Entropy of the lattice gas with at most two particles to a bond on the prismatic pentagonal lattice

The infinite prismatic pentagonal lattice has sites A, B and C in each cell (x,y). The bonds are A–B, A–B(−1,0), A–C(0,−1), B–C, C–C(1,0) and their translates, where a bare letter means cell 0. Each site holds n = 0 to 2 particles, and cᵢⱼ is 1 if nᵢ + nⱼ > 2 and otherwise 0. The Boltzmann weight has a factor (1 − cᵢⱼ) for each bond. Z sums these weights on a box of N sites with free boundaries. Bound p = lim (ln Z)/N, the entropy per site.

Bounds are rounded outwards (lower ones down, upper ones up). Gaps and percentages come from the printed numbers.

Give the states 0, 1, 2 independent probabilities (1/2, 1/2, 0) on every site, which breaks no exclusion. No state has an entropy above p, so p ≥ 0.6931.

Order the sites by y, then x, then letter, and write the weight as a product of one factor W per site, which depends on that site and on a few earlier ones, its shield. Summing over the last site turns its W into a number R(shield), and so on backwards, so each site multiplies Z by between min R and max R. Moving a positive factor from some sites in one W to their translates in another leaves p unchanged, and can make R more even. Each site is numbered 0, and its shield 1, 2, … is the first k of its list, but always includes those before the semicolon, with which it interacts.
A: B(−1,0), C(0,−1); C(−1,0), C(1,−1), C(2,−1), C(3,−1), C(4,−1)
B: A; C(−1,0), C(1,−1), C(2,−1), C(3,−1), C(4,−1), C(−2,0)
C: B, C(−1,0); C(2,−1), C(1,−1), C(3,−1), C(4,−1), C(−2,0)
States that break an exclusion within the shield cannot occur, and are left out.

With nothing moved, only the sites that interact with site 0 matter.
A: W = (1 − c₀₁)(1 − c₀₂), so R(00) = 3, R(01) = R(10) = R(11) = 2, and otherwise R = 1.
B: W = (1 − c₀₁), so R(0) = 3, R(1) = 2, R(2) = 1.
C: W = (1 − c₀₁)(1 − c₀₂), so R(00) = 3, R(01) = R(10) = R(11) = 2, and otherwise R = 1.
Hence 1 × 1 × 1 ≤ e^(3p) ≤ 3 × 3 × 3, and 0.000 ≤ p ≤ 1.099.

At k = 1, move factors from 1 of A to 0 of B; 2 of A to 0 of C; 2 of C to 0 of C; 1 of B to 0 of A and 1 of C to 0 of B.
A: W = (1 − c₀₁)(1 − c₀₂) · (5/6)^n₁ · (11/9)^n₂ · (17/14)^(n₁²) · (13/16)^(n₀²), so R(00) = 2.248, R(01) = 2.215, R(02) = 1.494, R(10) = 1.834, R(11) = 2.242, R(12) = 1.512, R(20) = 1.510, R(21) = 1.845, R(22) = 2.255.
B: W = (1 − c₀₁) · (6/5)^n₀ · (14/17)^(n₀²) · (16/13)^(n₁²) · (9/10)^(n₀²), so R(0) = 1 + 0.889 + 0.435 = 2.324, R(1) = 1.23077 + 1.09466 ≈ 2.325, R(2) = 2.295.
C: W = (1 − c₀₁)(1 − c₀₂) · (9/11)^(2n₀ − n₂) · (10/9)^(n₁²), so R(00) = 2.118, R(01) = 2.040, R(02) = 1.494, R(10) = 1.855, R(11) = 2.267, R(12) = 1.660, R(20) = 1.524, R(21) = 1.863, R(22) = 2.277.
Hence, rounding outwards, 1.493 × 2.294 × 1.493 ≤ e^(3p) ≤ 2.256 × 2.326 × 2.277, and 0.543 ≤ p ≤ 0.827.

At k = 3, move factors from 1 of A to 0 of B; 2 of A to 0 of C; 1 of B to 0 of A; 1 of C to 0 of B; 2 of C to 0 of C and 1,2 of C to 0,2 of B.
A: With the exclusion already obeyed on 1–3, W = (1 − c₀₁)(1 − c₀₂) · (10/9)^(n₁² + n₂²) · (4/5)^(n₀²), so R(000) = R(001) = R(002) = 1 + 0.800 + 0.410 = 2.210, R(020) = R(021) = R(022) = R(200) = 1.524, R(110) = R(111) = 1.2346 + 0.9877 ≈ 2.222, R(120) = R(121) = R(210) = 1.694, R(220) = 2.323, and otherwise R = 2.000.
B: W = (1 − c₀₁) · (9/10)^(n₀²) · (5/4)^(n₁²) · (11/13)^(n₀²) · (14/11)^(n₀n₂) · (7/10)^c₀₂, so R(000) = R(001) = R(002) = 1 + 0.762 + 0.336 = 2.098, R(010) = R(011) = R(012) = 2.351, R(020) = R(021) = R(022) = 1 + 0.863 + 0.618 = 2.481, R(100) = R(101) = R(102) = 2.202, R(110) = R(111) = R(112) = 2.462, R(120) = R(121) = R(122) = 2.329, and otherwise R = 2.441.
C: W = (1 − c₀₁)(1 − c₀₂) · (9/10)^(n₀²) · (13/11)^(−n₀² + n₁² + n₂²) · (11/14)^(n₁n₂) · (10/7)^c₁₂. The 27 sums run from R(110) = 1.097 + 0.836 = 1.933 to R(000) = 1 + 0.762 + 0.336 = 2.098.
Hence, rounding outwards, 1.524 × 2.097 × 1.933 ≤ e^(3p) ≤ 2.324 × 2.482 × 2.098, and 0.606 ≤ p ≤ 0.832.

Next, arbitrary moved factors are optimized for each side separately, the lower one by a local search. The upper bound is then the Markov entropy decomposition, which replaces the entropy per site by that of a site given its shield. Gaps are relative to Δ ≈ 0.748, the midpoint of the best bounds.
k | shield states | p ≥ | p ≤ | gap/Δ | time
1 | 21 | 0.724 | 0.810 | 11% | 0.1 s
2 | 27 | 0.731 | 0.782 | 6.8% | 0.1 s
3 | 72 | 0.7448 | 0.7523 | 1.0% | 0.2 s
4 | 144 | 0.74808 | 0.74855 | 0.063% | 0.2 s
5 | 336 | 0.74825 | 0.74845 | 0.027% | 0.4 s
6 | 744 | 0.74827 | 0.74845 | 0.024% | 1 s
7 | 1,536 | 0.748326 | 0.748349 | 0.0031% | 6 s

Adding C(1,−1) for A, C(2,−1) for B and C(1,−1) for C at k = 4 divides the gap by 16, while adding C(3,−1) for A, C(4,−1) for B and C(4,−1) for C at k = 6 removes 10% of it. The Bethe approximation, 0.74870, lies 0.047% of Δ above the best upper bound. At k = 5, the upper bound is 1.099 with nothing moved, 0.8096 with one-site factors, 0.74943 with pairs, 0.74846 with triples and 0.74845 with four-site factors, as with all factors.

The local distribution that attains the k = 7 upper bound has, uncertified, ⟨nᵢ⟩ = 0.503, against 0.500 in the product state. With an added weight w^(nᵢ) for each site, w = 100/101 gives p ≤ 0.743353 and w = 101/100 gives p ≤ 0.753364. As p is convex in ln w, with slope ⟨nᵢ⟩, chords to p ≥ 0.748326 prove 0.4997 ≤ ⟨nᵢ⟩ ≤ 0.5064, averaged over sites.